A particle in a polyiamond of 21 triangles

·· ·· ·· ·· ▲A ▼B ·· ·· ··
·· ·· ·· ▲C ▼D ▲E ▼F ▲G ▼H
·· ▼I ▲J ▼K ▲L ▼M ▲N ▼O ▲P
▼Q ▲R ▼S ·· ▼T ·· ▼U ·· ··

These equilateral triangles of side 1 are joined along their common edges. Bound the lowest eigenvalue λ₁ of the continuum −∇² with hard walls. How much must be known about the higher levels?

Bounds are rounded outwards (lower ones down, upper ones up), and the tabulated levels μ are rounded down and Ritz values up. Gaps come from the printed bounds.

The area is 21√3/4, so Faber–Krahn gives λ₁ ≥ 1.998. Along the three lattice directions, chord lengths ℓ are at most (4, 3, 3) in D, M and N; (3, 3, 3) in E; (4, 4, 2) in J and K. Each chord costs at least π²/ℓ², |∇ψ|² is 2/3 of the three squared derivatives' sum, and no triangle, listed or not, has a smaller Σ1/ℓ² than the first, so λ₁ ≥ (2π²/3)(1/16 + 1/9 + 1/9) ≥ 1.873.

Crouzeix–Raviart functions are linear on each triangle and match only at edge midpoints. Their lowest level μ obeys μu = 16u − 4s, where s sums u over the other edges of an edge's two triangles. By Collatz–Wielandt, the largest s/u for any positive u on the 22 inner edges bounds μ from below:

edge | u | s | s/u ≤
AB | 11 | 37 | 3.364
AD | 37 | 11 + 45 + 67 = 123 | 3.325
CD | 45 | 37 + 47 + 67 = 151 | 3.356
CK | 47 | 45 + 47 + 66 = 158 | 3.362
DE | 67 | 37 + 45 + 57 + 85 = 224 | 3.344
EF | 57 | 67 + 85 + 39 = 191 | 3.351
EM | 85 | 67 + 57 + 82 + 80 = 286 | 3.365
FG | 39 | 57 + 26 + 47 = 130 | 3.334
GH | 26 | 39 + 47 = 86 | 3.308
GO | 47 | 39 + 26 + 60 + 32 = 157 | 3.341
IJ | 21 | 47 + 23 = 70 | 3.334
JK | 47 | 47 + 21 + 23 + 66 = 157 | 3.341
JS | 23 | 21 + 47 + 8 = 76 | 3.305
KL | 66 | 47 + 47 + 82 + 44 = 220 | 3.334
LM | 82 | 85 + 66 + 44 + 80 = 275 | 3.354
LT | 44 | 66 + 82 = 148 | 3.364
MN | 80 | 85 + 82 + 60 + 42 = 269 | 3.363
NO | 60 | 47 + 80 + 42 + 32 = 201 | 3.350
NU | 42 | 80 + 60 = 140 | 3.334
OP | 32 | 47 + 60 = 107 | 3.344
QR | 3 | 8 | 2.667
RS | 8 | 23 + 3 = 26 | 3.250

So μ ≥ 16 − 4×286/85 = 216/85, from EM. Liu's bound 1/λ₁ ≤ 1/μ + (0.1893h)² allows for what such functions miss on triangles of side h. With h = 1 it gives λ₁ ≥ 2.329. From above, take a continuous piecewise linear ψ with these values on the lattice with h = 1/2, where dots lie on the wall:

                     ·   ·   ·
                   ·   1   ·
                 ·   5   ·   ·   ·   ·   ·
               ·   9  12  11   8   4   ·
     ·   ·   ·   8  15  17  15   9   ·
       ·   1   4  10  13  13  10   4   ·
 ·   ·   ·   1   ·   5   ·   5   ·   ·   ·
   ·   0   0   ·   ·   ·   ·   ·
     ·   ·   ·       ·       ·

With Σψ² = 1958 and Σψψ′ = 4524 over neighbouring pairs, λ₁ ≤ 32(5874 − 4524)/(5874 + 4524) ≤ 4.155. On finer meshes, the same two methods give:

h | edges | μ | lower | upper | gap/upper | time
1/2 | 107 | 3.175 | 3.087 | 4.146 | 26% | 10 ms
1/4 | 466 | 3.404 | 3.378 | 3.757 | 10% | 20 ms
1/8 | 1940 | 3.496 | 3.489 | 3.634 | 4.0% | 50 ms
1/16 | 7912 | 3.533 | 3.531 | 3.589 | 1.6% | 0.4 s (also bounding λ₂ to λ₅)

The finest mesh also proves λ₂ ≥ ρ = 6.55. For a normalized trial state u of energy Λ < ρ and a field σ with div σ = −Λu, let η² = ∫|σ − ∇u|². Lehmann–Goerisch gives 1/λ₁ ≤ 1/Λ + ρη²/(Λ²(ρ − Λ)).

degree | triangles | η² | lower | upper Λ | gap/upper | time
2 | 84 | 0.105 | 3.41 | 3.64 | 6.3% | 10 ms
4 | 84 | 0.027 | 3.518 | 3.577 | 1.6% | 20 ms
2 | 224, graded | 0.0154 | 3.540 | 3.574 | 0.95% | 20 ms
4 | 364, graded | 0.000127 | 3.56002 | 3.56030 | 0.0079% | 70 ms

Keep degree 4 without grading, whose lowest Ritz values are 3.577, 6.611, 9.613 and 11.10. With n states, ρ must bound level n + 1 and exceed the n-th of these.

n | source of ρ | ρ | λ₁ ≥ | gap/3.577
1 | two equal discs (Krahn–Szegő) | 3.99 | 3.33 | 6.9%
1 | h = 1/2 | 5.64 | 3.504 | 2.0%
1 | h = 1/4 | 6.27 | 3.515 | 1.7%
1 | h = 1/16 | 6.55 | 3.518 | 1.6%
2 | h = 1/16 | 9.44 | 3.533 | 1.2%
4 | h = 1/16 | 13.2 | 3.540 | 1.0%